Six-state clock model on the ABC-stacked triangular lattice, with J₁ and J₂

The infinite ABC-stacked triangular lattice consists of the integer points (x, y, z) with x − y ≡ z mod 3, with metric R² = x² + xy + y² + 4z². Each site has an angle φ that is a multiple of 60°, and H = Σ 2J cos(φᵢ − φⱼ), counting each pair once, with couplings labelled by symmetry class.

class | R² | example | pairs per site
1 | 3 | (0,0,0) to (1,1,0) | 3
2 | 5 | (0,0,0) to (1,0,1) | 3

Bound the ground-state energy per site, E₀, for (J₁, J₂) = (1, −1) and (1, 1).

With spatial averages C = ⟨2cos(φᵢ − φⱼ)⟩, the energy per site is E = 3J₁C₁ + 3J₂C₂. An inequality that holds in every state of a small cluster can be averaged over all the cluster's symmetry images. That makes it a linear constraint on these moments in any configuration, periodic or not. Below, a, b, c, … are the values on a cluster's sites, in order, and brackets give the classes of their pairs. Each step adds a constraint that the last optimum violates, and minimizes E again. The steps were picked from a wider search, with the final certificate known.

For (1, −1), E = 3C₁ − 3C₂. Term by term, E ≥ −12 at the moments (C₁, C₂) = (−2, 2).
On the triangle a (0,0,0), b (1,1,0), c (1,0,1) [ab in class 1; ac, bc in 2], with [ab] for 2cos(a − b), 2[ab] − 3[ac] − 3[bc] ≥ −8 in all 6³ states, so L₁ = 4 + C₁ − 3C₂ ≥ 0. It was −4 at the last optimum; now linear programming gives E ≥ −8 at (−2, 2/3).
On the equilateral triangle a (2,−1,0), b (0,0,0), c (1,1,0) [all pairs in class 1], [ab] + [ac] + [bc] ≥ −3 in all 6³ states, so L₂ = 1 + C₁ ≥ 0. It was −1; now E ≥ −6 at (−1, 1).
On the tetrahedron a (2,−1,0), b (0,0,0), c (1,1,0), d (1,0,1) [ab, ac, bc in 1; ad, bd, cd in 2], 2[ab] + 2[ac] − 3[ad] + 2[bc] − 3[bd] − 3[cd] ≥ −10 in all 6⁴ states, so L₃ = 10 + 6C₁ − 9C₂ ≥ 0. It was −5; now E ≥ −13/3 at (−1, 4/9).
On the sites of L₃, 2[ab] + 2[ac] − [ad] + 2[bc] − [bd] − [cd] ≥ −6 in all 6⁴ states, so L₄ = 2 + 2C₁ − C₂ ≥ 0. It was −4/9; now E ≥ −4 at (−2/3, 2/3).
The certificate is E + 4 = (1/4)L₃ + (3/4)L₄, in which no term is negative. From above, a search of periodic cells suggests φ = 300° where x + z ≡ 0 mod 2; otherwise φ = 120° (2-site cell). Per cell 2cos(φᵢ − φⱼ) sums to −4 over 6 and 4 over 6 pairs, which matches the optimum, so E₀ = −4.
Relative to the ordering energy (a uniformly random configuration’s energy minus this one’s), 4, the gap went 200%, 100%, 50%, 8.3%, 0, and dropping one constraint reopens it to 20% (L₃) or 8.3% (L₄). For general couplings the multipliers are (−J₁ − 2J₂)/4 on L₃ and (9J₁ + 6J₂)/4 on L₄. Varying J₂ alone, the proof holds for −3/2 ≤ J₂ ≤ −1/2. Above −1/2 the structure is beaten by φ = 300° where y ≡ 0 mod 3; φ = 180° for 1; otherwise φ = 60° (3-site cell), with moments (−1, 0).

For (1, 1), E = 3C₁ + 3C₂. With L₁ to L₄, E ≥ −9 at (−1, −2).
On the sites of L₁, 2[ab] + 3[ac] + 3[bc] ≥ −8 in all 6³ states, so L₅ = 4 + C₁ + 3C₂ ≥ 0. It was −3; now E ≥ −6 at (−1, −1).
On the sites of L₃, 2[ab] + 2[ac] + 3[ad] + 2[bc] + 3[bd] + 3[cd] ≥ −10 in all 6⁴ states, so L₆ = 10 + 6C₁ + 9C₂ ≥ 0. It was −5; now E ≥ −13/3 at (−1, −4/9).
On the sites of L₃, 2[ab] + 2[ac] + [ad] + 2[bc] + [bd] + [cd] ≥ −6 in all 6⁴ states, so L₇ = 2 + 2C₁ + C₂ ≥ 0. It was −4/9; now E ≥ −4 at (−2/3, −2/3).
The certificate is E + 4 = (1/4)L₆ + (3/4)L₇. Take φ = 180° where y ≡ 0 mod 2; otherwise φ = 0° (2-site cell). Per cell 2cos(φᵢ − φⱼ) sums to −4 over 6 and −4 over 6 pairs, which matches the optimum, so E₀ = −4.
Relative to the ordering energy, 4, the gap went 125%, 50%, 8.3%, 0, and dropping one constraint reopens it to 20% (L₆) or 8.3% (L₇). The simpler choice of φ = 0° everywhere has moments (2, 2), so the certificate's nonzero terms are L₆ = 40 and L₇ = 8, and it lies (1/4)·40 + (3/4)·8 = 16 above the lower bound.

The searches whose results were kept took 0.1 s, with candidate clusters already listed.